A sum of squares for three coupled anharmonic coordinates

(a) A particle in three dimensions has H = −∇² + V with V = 9x⁴ + 2x²z² + 2y²z² + z⁴/4 + 2x² + 4y² (ħ²/2m = 1). E₀ is its lowest energy. Enclose E₀ between a sum of squares and a Gaussian.
(b) As in (a), with V = 9x⁴ + 2x²z² + 2y²z² + z⁴/2 + 2x² + 4y².
(c) As in (a), with V = 9x⁴ + 2x²z² + 2y²z² + 2z⁴ + 2x² + 4y².

Bounds are rounded outwards (lower ones down, upper ones up). Gaps and percentages come from the rounded numbers as printed.

(a) For any real vector field W, H = ΣAᵢ†Aᵢ + U with Aᵢ = ∂ᵢ + Wᵢ and U = V + div W − |W|². So E₀ ≥ min U.

W = (x, y, z) has div W = 3 and |W|² = x² + y² + z², so
  U = 9x⁴ + 2x²z² + 2y²z² + z⁴/4 + x² + 3y² − z² + 3
    = 9x⁴ + (1/4)(z² − 2)² + 2x²z² + 2y²z² + x² + 3y² + 2
and E₀ ≥ 2.

W = (5x/2, 2y, 3z/4) has div W = 21/4 and |W|² = 25x²/4 + 4y² + 9z²/16, so
  U = 9x⁴ + 2x²z² + 2y²z² + z⁴/4 − 17x²/4 − 9z²/16 + 21/4
    = 9(x² + z²/9 − 17/72)² + (5/36)(z² − 13/40)² + 2y²z² + 6059/1280
and E₀ ≥ 6059/1280 > 4.73.

Upper bound. Let ψ² be Gaussian with variances (α, β, δ) and mean 0, so that its kinetic energy is 1/(4α) + 1/(4β) + 1/(4δ). Here ⟨V⟩ = 27α² + 2αδ + 2βδ + 3δ²/4 + 2α + 4β. With α = 3/20, β = 1/4 and δ = 2/5, E₀ ≤ (5/3 + 1 + 5/8) + (243/400 + 3/25 + 1/5 + 3/25 + 3/10 + 1) = 6767/1200 < 5.64.

So 4.73 ≤ E₀ ≤ 5.64, a gap of 16% of the zero-point energy. Numerically (uncertified) E₀ ≈ 5.584. On the same scale the lower bounds 2.00 and 4.73 miss it by 64% and 15%, and the upper by 1.0%.

(b) W = (x, y, z) has div W = 3 and |W|² = x² + y² + z², so
  U = 9x⁴ + 2x²z² + 2y²z² + z⁴/2 + x² + 3y² − z² + 3
    = 9(x² − z²/18 + 1/18)² + (17/36)(z² − 1)² + 3x²z² + 2y²z² + 3y² + 5/2
and E₀ ≥ 5/2 = 2.5.

W = (5x/2, 2y, z) has div W = 11/2 and |W|² = 25x²/4 + 4y² + z², so
  U = 9x⁴ + 2x²z² + 2y²z² + z⁴/2 − 17x²/4 − z² + 11/2
    = 9(x² + z²/9 − 17/72)² + (7/18)(z² − 19/28)² + 2y²z² + 2159/448
and E₀ ≥ 2159/448 > 4.81.

Upper bound. Here ⟨V⟩ = 27α² + 2αδ + 2βδ + 3δ²/2 + 2α + 4β. With α = 1/6, β = 1/4 and δ = 1/3, E₀ ≤ (3/2 + 1 + 3/4) + (3/4 + 1/9 + 1/6 + 1/6 + 1/3 + 1) = 52/9 < 5.78.

So 4.81 ≤ E₀ ≤ 5.78, a gap of 17% of the zero-point energy. Numerically (uncertified) E₀ ≈ 5.698. On the same scale the lower bounds 2.50 and 4.81 miss it by 56% and 16%, and the upper by 1.4%.

(c) W = (2x, 2y, 2z) has div W = 6 and |W|² = 4x² + 4y² + 4z², so
  U = 9x⁴ + 2x²z² + 2y²z² + 2z⁴ − 2x² − 4z² + 6
    = 9(x² + z²/9 − 1/9)² + (17/9)(z² − 1)² + 2y²z² + 4
and E₀ ≥ 4.

W = (5x/2, 2y, 3z/2) has div W = 6 and |W|² = 25x²/4 + 4y² + 9z²/4, so
  U = 9x⁴ + 2x²z² + 2y²z² + 2z⁴ − 17x²/4 − 9z²/4 + 6
    = 9(x² + z²/9 − 17/72)² + (17/9)(z² − 8/17)² + 2y²z² + 5527/1088
and E₀ ≥ 5527/1088 > 5.07.

Upper bound. Here ⟨V⟩ = 27α² + 2αδ + 2βδ + 6δ² + 2α + 4β. With α = 1/6, β = 1/4 and δ = 1/4, E₀ ≤ (3/2 + 1 + 1) + (3/4 + 1/12 + 1/8 + 3/8 + 1/3 + 1) = 37/6 < 6.17.

So 5.07 ≤ E₀ ≤ 6.17, a gap of 18% of the zero-point energy. Numerically (uncertified) E₀ ≈ 6.092. On the same scale the lower bounds 4.00 and 5.07 miss it by 34% and 17%, and the upper by 1.3%.